Rydberg blockade on a 7×6 array, at detuning Δ = 3

42 atoms sit on a square grid of spacing 1:
  1  2  3  4  5  6
  7  8  9 10 11 12
 13 14 15 16 17 18
 19 20 21 22 23 24
 25 26 27 28 29 30
 31 32 33 34 35 36
 37 38 39 40 41 42
A radius of 1.6 blockades 131 pairs. No such pair may be doubly excited. In units of half the Rabi frequency, H = −Σ σˣᵢ − Δk on the allowed configurations, where k counts excited atoms and Δ = 3. Bound the lowest energy E₀.

Bounds, including those on Hψ/ψ, ⟨k⟩ and the cliques' levels, are rounded outwards (lower ones down, upper ones up). Widths come from the printed bounds.

Keeping the blockade only inside the cliques {1,2,7,8}, {3,4,9,10}, {5,6,11,12}, {13,14,19,20}, {15,16}, {17,18,23,24}, {21,22,27,28}, {25,26,31,32}, {29,30}, {33,34,39,40}, {35,36,41,42}, {37,38} enlarges the space, which can only lower the energy. Each clique is then a superatom whose drive grows as √size, with lowest level −(3 + √(9 + 4×4))/2 = −4 and −(3 + √(9 + 4×2))/2 > −3.562, so E₀ ≥ −9×4 − 3×3.562 = −46.686. Keeping it inside the larger parts {1…21} and {22…42}, with 1851 and 1851 states, certified diagonalization gives E₀ ≥ −21.507 − 21.507 = −43.014.

Off-diagonal elements are ≤ 0, so E₀ ≥ min Hψ/ψ for any ψ > 0 (Barta). The N(k) configurations with k excitations leave at most F(k) atoms free to be excited. Take ψ = 1.11ᵏ. Then Hψ/ψ (last column) is lowest for an excited set that leaves the most free:
k | N | such a set | F | −k/1.11 − 3k − 1.11F ≥
0 | 1 | {} | 42 | −46.62
1 | 42 | {1} | 38 | −46.09
2 | 730 | {1,3} | 34 | −45.55
3 | 6872 | {1,3,5} | 30 | −45.01
4 | 38,562 | {1,13,25,37} | 28 | −46.69
5 | 134,088 | {1,3,13,25,37} | 24 | −46.15
6 | 291,908 | {1,3,5,13,25,37} | 20 | −45.61
7 | 394,202 | {1,3,5,13,15,25,37} | 16 | −45.07
8 | 321,408 | {1,3,13,15,25,27,37,39} | 14 | −46.75
9 | 150,950 | {1,3,5,13,15,25,27,37,39} | 10 | −46.21
10 | 38,296 | {1,3,5,13,15,17,25,27,37,39} | 6 | −45.67
11 | 4944 | {1,3,5,13,15,17,25,27,29,37,39} | 2 | −45.13
12 | 256 | {1,3,5,13,15,17,25,27,29,37,39,41} | 0 | −46.82
So this ψ gives E₀ ≥ −46.82. From above, ψ = 4.1ᵏ weights the rows by N×16.81ᵏ, mostly k = 9 (4.4%), k = 10 (18.8%), k = 11 (40.7%) and k = 12 (35.5%). The unrounded weights give ⟨k⟩ ≥ 11.060, so E₀ ≤ −(3 + 2/4.1)⟨k⟩ ≤ −38.57.

Now let ψ be any function of k. Barta gives E₀ ≥ −45.88 if every ratio r(k) = ψ(k+1)/ψ(k) has F(k)r(k) ≤ 45.88 − 3k − k/r(k−1). Rounding each down:
  r(0) = 45.88/42 → 1.092
  r(1) = (45.88 − 3 − 1/1.092)/38 → 1.104
  r(2) = (45.88 − 6 − 2/1.104)/34 → 1.119
  r(3) = (45.88 − 9 − 3/1.119)/30 → 1.139
  r(4) = (45.88 − 12 − 4/1.139)/28 → 1.084
  r(5) = (45.88 − 15 − 5/1.084)/24 → 1.094
  r(6) = (45.88 − 18 − 6/1.094)/20 → 1.119
  r(7) = (45.88 − 21 − 7/1.119)/16 → 1.164
  r(8) = (45.88 − 24 − 8/1.164)/14 → 1.071
  r(9) = (45.88 − 27 − 9/1.071)/10 → 1.047
  r(10) = (45.88 − 30 − 10/1.047)/6 → 1.054
  r(11) = (45.88 − 33 − 11/1.054)/2 → 1.221
and finally 45.88 − 36 − 12/1.221 ≈ 0.052 ≥ 0. This is a tridiagonal eigenproblem with squared off-diagonals (k+1)F(k) = 42, 76, 102, 120, 140, 144, 140, 128, 126, 100, 66, 24. Rayleigh's upper bound replaces F(k) by its mean (k+1)N(k+1)/N(k), giving 42, 69.5, 84.7, 89.8, 86.9, 78.4, 66.2, 52.2, 38.0, 25.4, 15.6, 7.46.

Barta's and Rayleigh's bounds, each optimized separately, with parameters counted after symmetry and widths relative to the 2.64 that driving provably gains below −36:
  ψ(k), from the two tridiagonal eigenvalues (12 parameters): [−45.88, −38.64], 274%
The larger parts do better from below, and narrow that to [−43.014, −38.64], 166%.

Elsewhere ψ(k) gives [−8.73, −7.92] at Δ = −4, [−22.05, −17.04] at Δ = 0, [−36.81, −28.60] at Δ = 2 and [−241.23, −240.37] at Δ = 20. For large Δ the ends approach −12Δ − 24/Δ and −12Δ − 7.46/Δ.